Quantum bond vibrations in a C₂₀H₁₄ skeleton with one five-membered ring, one six-membered ring, one seven-membered ring and one eight-membered ring

In a Su–Schrieffer–Heeger model without Coulomb terms, 20 π electrons in all, each of spin ½, move on 20 carbon atoms, bonded along 1–2–3–4–5–6–7–2, 1–20–19–3, 5–13–14–15–16–17–18–12–13, 6–8–9–10–11–12. The one-electron matrix h has −t on each of the 23 bonds, and each t is the coordinate of its own untruncated oscillator, with the potential (t − 1)²/κ and the quantum ω. In units of an unstrained bond's hopping, κ = 0.6 and ω = 0.1. Enclose the ground energy E, counted from the free oscillators' zero-point energy.

Bounds are rounded outwards (lower ones down, upper ones up), and both terms of a bond's energy are rounded so as to lower it. The tables' gaps come from the printed numbers.

At t = 1, det(x + h) = x²⁰ − 23x¹⁸ + 221x¹⁶ − 2x¹⁵ − 1158x¹⁴ + 30x¹³ + 3618x¹² − 172x¹¹ − 6910x¹⁰ + 478x⁹ + 7935x⁸ − 668x⁷ − 5167x⁶ + 440x⁵ + 1694x⁴ − 120x³ − 219x² + 12x + 8. The occupied Hückel levels are −2.467, −2.188, −1.834, −1.655, −1.482, −1.225, −1.113, −0.873, −0.382, −0.301, which give −27.040. A Lewis structure that doubles 1–20, 2–7, 3–19, 4–5, 6–8, 9–10, 11–12, 13–14, 15–16, 17–18, at t = 1.6, gives E ≤ −10·2.6 = −26.

At any geometry the electrons' energy is at least −tr|X|, with X = h − μ, and tr|X| ≤ tr(A + XA⁻¹X)/2 for every matrix A > 0. That is quadratic in the t's, so H lies above a set of softened harmonic oscillators. For μ = 0 and a diagonal A, each atom adds −A/2. A bond gains −ct², with c the mean of 1/A on its two atoms, and its ground energy is −c/(1 − κc) + (ω/2)(√(1 − κc) − 1).
A = 2.1, as in McClelland's bound, gives E ≥ −20·1.05 − 23(0.6667 + 0.0078) = −36.5135. Better, take A = 2 on the 14 atoms with two bonds and 2.4 on the six atoms with three bonds:
nine bonds of type 2–2: c = 1/2, 1 − κc = 7/10, energy −0.7143 − 0.0082
ten bonds of type 2–3: c = 11/24, 1 − κc = 29/40, energy −0.6322 − 0.0075
four bonds of type 3–3: c = 5/12, 1 − κc = 3/4, energy −0.5556 − 0.0067
So E ≥ −(14·2 + 6·2.4)/2 − 9·0.7225 − 10·0.6397 − 4·0.5623 = −36.3487.

From above, relaxing the bonds to t = 1 + κp, with p the bond order, moves the levels to −3.29, −2.94, −2.50, −2.26, −2.01, −1.70, −1.53, −1.18, −0.58, −0.45, at an elastic cost of 4.939. From the unrounded levels, that determinant gives E ≤ −31.945, and mixing in states with one phonon and one electron–hole pair gives E ≤ −32.016 (50 ms). The unrounded levels' HOMO–LUMO gap goes from 0.503 to 0.798. The tables give upper minus lower bound relative to the upper bound's gain over Hückel, here 4.976. The choice A = |X|, with μ at the Fermi level, makes the inequality exact at one geometry. At the relaxed one its diagonal is 1.68, 2.10, 2.09, 1.73, 2.06, 2.09, 1.71, 1.72, 1.79, 1.77, 1.74, 2.04, 2.01, 1.75, 1.79, 1.77, 1.79, 1.74, 1.69, 1.83. The first two rows are worked above, and each later bound is a separate certificate with a full matrix A.
A | E ≥ | gap
a number | −36.5135 | 90%
by number of bonds | −36.3487 | 87%
|X| with every t ≈ 1.35 | −32.613 | 12%
|X| at the relaxed geometry | −32.287 | 5.4%
optimized (50 ms) | −32.275 | 5.2%

At the relaxed geometry the comparison potential touches the true one and is convex, so for classical nuclei that geometry is the global minimum (to 10⁻⁶ in energy). The optimized A leaves frequencies of 0.55 to 0.86 times ω. Against the determinant it loses 0.330, 3.2% of that in the potential's minimum and 96.8% in zero-point energy, while the phonon admixture gains 0.071. Uncertified:
bonds | Hückel p | relaxed t | mean t in the lower bound
1–2 | 0.57 | 1.35 | 1.34
1–20, 17–18 | 0.66 | 1.39 | 1.39
2–3 | 0.47 | 1.28 | 1.28
2–7 | 0.57 | 1.32 | 1.33
3–4 | 0.56 | 1.33 | 1.33
3–19 | 0.57 | 1.34 | 1.34
4–5 | 0.68 | 1.42 | 1.41
5–6 | 0.47 | 1.28 | 1.27
5–13 | 0.42 | 1.23 | 1.24
6–7 | 0.66 | 1.42 | 1.41
6–8 | 0.47 | 1.24 | 1.25
8–9 | 0.75 | 1.49 | 1.47
9–10 | 0.53 | 1.27 | 1.28
10–11 | 0.74 | 1.48 | 1.46
11–12 | 0.49 | 1.26 | 1.27
12–13 | 0.49 | 1.31 | 1.29
12–18 | 0.58 | 1.36 | 1.35
13–14 | 0.62 | 1.37 | 1.37
14–15 | 0.64 | 1.39 | 1.38
15–16 | 0.65 | 1.39 | 1.38
16–17 | 0.63 | 1.38 | 1.37
19–20 | 0.66 | 1.40 | 1.39

one change | range of relaxed t | E ≥, relaxed A | E ≥, optimized A | E ≤ | gap
ω = 0.03 | as above | −32.048 | −32.047 | −31.967 | 1.6%
ω = 0.3 | as above | −32.969 | −32.881 | −32.135 | 15%
ω = 0.5 | as above | −33.651 | −33.441 | −32.233 | 23%
ω = 1 | as above | −35.356 | −34.721 | −32.426 | 43%
κ = 0.1 | 1.04 to 1.08 | −27.919 | −27.919 | −27.868 | 6.2%
κ = 0.2 | 1.08 to 1.15 | −28.796 | −28.794 | −28.697 | 5.9%
κ = 0.3 | 1.12 to 1.23 | −29.671 | −29.666 | −29.526 | 5.6%
κ = 1.2 | 1.41 to 2.05 | unstable | −37.496 | −37.028 | 4.7%
κ = 1.5 | 1.47 to 2.34 | unstable | −40.139 | −39.554 | 4.7%